Relaxation rate of a birth–death process with mate-limited reproduction

A count n = 0, 1, 2, … rises by one at rate b(n) = 10/(n² + 9) + n²/(n + 6) (cooperatively repressed production + mate-limited reproduction) and falls by one at rate d(n) = 0.1n(n − 1) + 4 min(n, 2) (pairwise competition + service). Bound the generator's gap Δ, with no cut-off on n.

Bounds are rounded outwards (lower ones down, upper ones up), and the constant B in Hardy's inequality is rounded up. Percentages come from the printed bounds.

For any observable f, the differences f(n+1) − f(n) decay under a tridiagonal matrix whose row n is −d(n), a(n) = b(n) + d(n+1), −b(n+1). Constants drop out, so its lowest level is Δ. A positive trial vector with successive ratios v(n) gives Chen's Barta-type bound Δ ≥ inf κ(n), κ = a(n) − d(n)/v(n−1) − b(n+1)v(n).
With v = 1, κ = (n⁷ + 10n⁶ + 12n⁵ + 94n⁴ − 163n³ + 1086n² + 2240n − 600)/[5(n + 7)(n + 6)(n² + 2n + 10)(n² + 9)] for n ≥ 2, and runs 250/63, 4.074, 0.1137, 7/45, 0.2332, 0.3446, …. Its least value is at n = 2, so Δ ≥ 0.113.
With v = 7/4, κ = (6n⁸ + 7n⁷ + 142n⁶ + 4068n⁵ + 26770n⁴ + 102365n³ + 414402n² + 707480n + 1344000)/[140(n + 7)(n + 6)(n² + 2n + 10)(n² + 9)] for n ≥ 2, and runs 28/9, 4.84, 2.46, 2.34, 2.25, 2.21, 2.24, 2.33, …. Its least value is at n = 5, so Δ ≥ 2.21.

From π(n+1)/π(n) = b(n)/d(n+1), the equilibrium π runs 0.756, 0.210, 0.029, 0.0043, …, with median 0. Hardy's inequality gives Δ ≥ 1/(4B), where B is the largest product of a tail's probability and the resistance Σ1/(πb) between it and the median. From the unrounded π, the largest is 0.2444 × 1.191 for n ≥ 1. So Δ ≥ 1/(4 × 0.292) ≥ 0.856.

To force κ ≥ x, take p(n) = b(n+1)v(n) from the pivots p(n) = a(n) − x − b(n)d(n)/p(n−1). Long values of b, d and a are shown to five digits, but used unrounded:
n | b | d | a | p at x = 2.99, rounded down | at 3.01, up
0 | 10/9 | 0 | 46/9 | 2.12 | 2.11
1 | 8/7 | 4 | 327/35 | 4.19 | 4.17
2 | 33/26 | 8.2 | 1283/130 | 4.39 | 4.37
3 | 14/9 | 8.6 | 484/45 | 4.71 | 4.69
4 | 2 | 9.2 | 12 | 5.1 | 5.07
5 | 480/187 | 10 | 2537/187 | 5.54 | 5.5
6 | 29/9 | 11 | 694/45 | 6.03 | 5.97
7 | 1486/377 | 12.2 | 17.542 | 6.57 | 6.48
8 | 2406/511 | 13.6 | 19.908 | 7.17 | 7.02
9 | 248/45 | 15.2 | 1013/45 | 7.83 | 7.57
10 | 2765/436 | 17 | 25.342 | 8.58 | 8.1
11 | 1590/221 | 19 | 28.395 | 9.47 | 8.51
12 | 1234/153 | 21.2 | 31.665 | 10.6 | 8.57
13 | 8.9509 | 23.6 | 35.151 | 12.2 | 7.5
14 | 2019/205 | 26.2 | 7964/205 | – | 1.44
15 | 8810/819 | 29 | 42.757 | – | −176
As p(13) ≥ (6/5)b(14), continue with v = 6/5. Then κ(14 + j) − 2.99 ≥ (5j⁸ + 630j⁷ + 34163j⁶ + 1036627j⁵ + 19137816j⁴ + 218095543j³ + 1473597546j² + 5214291930j + 6751528200)/[300(j + 21)(j + 20)(j² + 28j + 205)(j² + 30j + 234)] ≥ 0, so Δ ≥ 2.99. The pivot −176 shows that a finite block has a level at or below 3.01, so Δ ≤ 3.01.

The same two tests, with x optimized:
pivots kept | tail v | Δ ≥ | Δ ≤ | width over the best upper bound | seconds
3 | 7/4 | 2.21 | 3.89 | 56% | 0.3
6 | 5/3 | 2.25 | 3.45 | 40% | 0.3
9 | 3/2 | 2.86 | 3.18 | 11% | 0.3
12 | 7/6 | 2.9955 | 3.043 | 1.6% | 0.3
15 | 11/10 | 2.99930 | 3.0059 | 0.22% | 0.3
18 | 51/50 | 2.99991 | 3.00041 | 0.017% | 0.3
21 | 1 | 2.99992 | 2.99996 | 0.0013% | 0.3

So 2.99992 ≤ Δ ≤ 2.99996, a width of 0.0013% of the upper bound. Hardy reaches 29% of that bound, and v = 7/4 reaches 74%. The test function n has ⟨b⟩/Var n ≈ 1.125/0.3016, about 1.24 times that bound (uncertified).